Two charged anyons with statistics parameter 1/3 in a trap, between two solvable couplings

Two anyons in a plane gain the phase exp(iπα), α = 1/3, on exchange, and their wavefunction vanishes at contact. They have H = ½(p₁² + p₂² + r₁² + r₂²) + V in oscillator units, with V = 1/r at distance r. E is the lowest level with relative angular momentum −2 + α and an unexcited centre of mass.

Bounds are rounded outwards (lower ones down, upper ones up), and λ's fraction of the way between the solvable couplings is rounded down. Relative errors come from the printed numbers.

Write the state as f(r) times the free r^(5/3) exp(−r²/4). On f, H = 11/3 + K + V, and means ⟨…⟩ have the weight r^(13/3) exp(−r²/2). Here Krᵏ = k rᵏ − k(k + 10/3) rᵏ⁻². With V = λ/r and ε = E − 11/3, f = Σcₖrᵏ needs k(k + 10/3)cₖ = λcₖ₋₁ + (k − 2 − ε)cₖ₋₂, with c₀ = 1.

At λ = 0, f = 1 has ε = 0.

To end at degree 1 the series needs ε = 1, and then c₁ = (3/13)λ and c₂ = −3/32 + (9/416)λ². The largest zero of c₂, λ² = 13/3, λ ≈ 2.08167, gives the nodeless ground state f ≈ 1 + 0.4804r.

ε(λ) is concave, being a minimum of linear functions, and λ = 1 lies at least 0.48038 of the way from 0 to 2.08167, so ε ≥ 0.48038 ≥ 0.480. The two exact states, used as trial states, give the tangents 1 × 0.50867 ≤ 0.509 and 1 − 1.08167 × 0.45489 ≤ 0.508, whose slopes are their means of 1/r. The chord can be rescaled. Give the first problem 0.54 of the relative kinetic energy and 0.453 of the trap, and the second the rest. They use 2.08167(0.46³ × 0.547)^¼ ≈ 0.9999 of λ, so ε ≥ (8/3)√(0.54 × 0.453) + (11/3)√(0.46 × 0.547) − 8/3 ≥ 0.4915.

At λ = 1 itself, take ε = 0.23, the best from a scan, and stop at degree 1, working with exact coefficients and rounding only for display:
f ≈ 1 + (3/13)r
(K + V − 0.23)f ≈ 0.0007692 + 0.1777r.
Both are positive, so Barta gives ε ≥ 0.23.

⟨Krᵏ⟩ = 0 and ⟨r⟩ = μ = √2 Γ(19/6)/Γ(8/3) ≈ 2.204228 give ⟨r²⟩ = 16/3. So Barta's unrounded f has ⟨f²⟩ ≈ 2.3014, mean 0.23 + 0.265727 and variance 0.002824. The second level is 2 at λ = 0, and it rises with λ, so Temple subtracts 0.002824/(2 − 0.495727).

Against the estimate ε ≈ 0.49435025 from 14 powers:
method | ε | relative error
chord | ≥ 0.480 | 2.9%
rescaled chord | ≥ 0.4915 | 0.58%
series of degree 1 | ≥ 0.23 | 53%
Temple | ≥ 0.49384 | 0.10%
better tangent | ≤ 0.508 | 2.8%
mean of Barta's f | ≤ 0.4958 | 0.29%
Hence 4.16050 ≤ E ≤ 4.1625.